Temple and Schur bounds for Fe₄ as a sulfide-bridged chain

Sites 1, 4 are Fe²⁺ (s = 2); sites 2, 3 are Fe³⁺ (s = 5/2). H = Σ J Sᵢ·Sⱼ over 3 bonds (model values, cm⁻¹):
J = 300 on 2–3
J = 200 on 3–4
J = 180 on 1–2
Bound E(S), the lowest energy of total spin S, and find the ground state's spin.

Bounds are rounded outwards (lower ones down, upper ones up), and the squared elements w and the terms of Schur's sum are rounded up. Errors and differences come from the printed numbers.

With S(…) summing spins, H is H₀ = 300 S(2,4)·S₃ plus V = 180 S₁·S₂ − 100 S₃·S₄. If S(2,4) and S(2,3,4) have spins a and b, H₀ has Kambe's levels ε = −150 a(a+1) + 150 b(b+1) − 1312.5. Piece by piece,
  180 S₁·S₂ ≥ −180×2×(5/2 + 1) = −1260
  −100 S₃·S₄ ≥ −100×(5/2)×2 = −500
So V ≥ −1260 − 500 = −1760.

By Weyl, a sector's nth level is at least its nth ε − 1760; ρ is this bound for n = 2. Its first Kambe state has ⟨H⟩ = η ≥ E, where each bond of V adds J × projection factors × the dot product of the groups it joins. V's squared elements w to other states follow from 6j symbols, and only nonzero ones are listed. Temple gives E ≥ η − Σw/(ρ − η) if η < ρ. The Schur complement gives E ≥ L if L < ρ and Σ w/(ε − 1760 − L) ≤ η − L.

S = 0, 5 multiplets: (a, b) = (9/2, 2) at ε = −4125, (7/2, 2) at −2775, (5/2, 2) at −1725, (3/2, 2) at −975, …
  η = −4125 + 180×(55/54)×(−6) − 100×(4/9)×(−55/4) = −41525/9, between −4613.889 and −4613.888, and ρ = −4535.
  To (7/2, 2) at −2775: w = (180 − 100)²×125/81 < 9877
  Temple: E ≥ −4613.889 − 9877/78.888 ≥ −4739.10.
  Schur: L = −4681.37 works, as 9877/146.37 ≤ 67.48 ≤ 67.481.

S = 1, 13 multiplets: (a, b) = (9/2, 2) at ε = −4125, (7/2, 1) at −3375, (9/2, 3) at −3225, (7/2, 2) at −2775, …
  η = −4125 + 180×(55/54)×(−5) − 100×(4/9)×(−55/4) = −39875/9, between −4430.556 and −4430.555, and ρ = −5135.
  To (7/2, 1) at −3375: w = 180²×5/4 = 40500
  To (9/2, 3) at −3225: w = 180²×1375/1458 < 30556
  To (7/2, 2) at −2775: w = (5×180 − 6×100)²×125/2916 < 3859
  To (7/2, 3) at −1875: w = 180²×10/729 < 444.5
  Temple fails, as η ≥ ρ.
  Schur: L = −5200.17 works, as 40500/65.17 + 30556/215.17 + 3859/665.17 + 444.5/1565.17 ≤ 621.452 + 142.009 + 5.802 + 0.284 = 769.547 ≤ 769.614.

S = 2, 18 multiplets: (a, b) = (9/2, 2) at ε = −4125, (7/2, 1) at −3375, (9/2, 3) at −3225, (7/2, 2) at −2775, …
  η = −4125 + 180×(55/54)×(−3) − 100×(4/9)×(−55/4) = −36575/9, between −4063.889 and −4063.888, and ρ = −5135.
  To (7/2, 1) at −3375: w = 180²×35/12 = 94500
  To (9/2, 3) at −3225: w = 180²×1375/567 < 78572
  To (7/2, 2) at −2775: w = (180 − 2×100)²×125/324 < 154.4
  To (7/2, 3) at −1875: w = 180²×20/567 < 1143
  Temple fails, as η ≥ ρ.
  Schur: L = −5243.14 works, as 94500/108.14 + 78572/258.14 + 154.4/708.14 + 1143/1608.14 ≤ 873.868 + 304.378 + 0.219 + 0.711 = 1179.176 ≤ 1179.251.

S = 3, 20 multiplets: (a, b) = (9/2, 2) at ε = −4125, (7/2, 1) at −3375, (9/2, 3) at −3225, (7/2, 2) at −2775, …
  η = −4125 + 0 − 100×(4/9)×(−55/4) = −31625/9, between −3513.889 and −3513.888, and ρ = −5135.
  To (7/2, 1) at −3375: w = 180²×10/3 = 108000
  To (9/2, 3) at −3225: w = 180²×1375/378 < 117858
  To (7/2, 2) at −2775: w = 100²×125/81 < 15433
  To (7/2, 3) at −1875: w = 180²×10/189 < 1715
  Temple fails, as η ≥ ρ.
  Schur: L = −5225.21 works, as 108000/90.21 + 117858/240.21 + 15433/690.21 + 1715/1590.21 ≤ 1197.207 + 490.646 + 22.36 + 1.079 = 1711.292 ≤ 1711.321.

Diagonalization certifies −4620.3514 ≤ E(0) ≤ −4620.3513. Errors from that upper end, relative to η − E ≈ −4613.888 + 4620.3513 = 6.4633, with Schur and Ritz keeping the lowest Kambe states exactly:
  Weyl: ≥ −5885 (19567%)
  Temple: ≥ −4739.10 (1837%)
  1 state: ≥ −4681.37 (944%), ≤ −4613.888 (100%)
  2 states: ≥ −4620.421 (1.1%), ≤ −4620.302 (0.76%)
  3 states: ≥ −4620.3516 (<0.01%), ≤ −4620.3510 (<0.01%)
Second-order perturbation theory, −4613.888 − 9877/1350 ≈ −4621.20, is too low by 13% of η − E.

For other spins Weyl gives E(4) ≥ −5885 from (9/2, 2), E(5) ≥ −4985 from (9/2, 3), E(6) ≥ −3785 from (9/2, 4), and no less for the rest. Schur improves that to E(4) ≥ −5036.82 and E(5) ≥ −3875.98. That leaves S = 0, 1, 2, 3 and 4 open. With every sector diagonalized, E(0) ≤ −4620.3513 and any other spin has E ≥ −4514.754, so 0 is lowest, by at least 105.5973 cm⁻¹.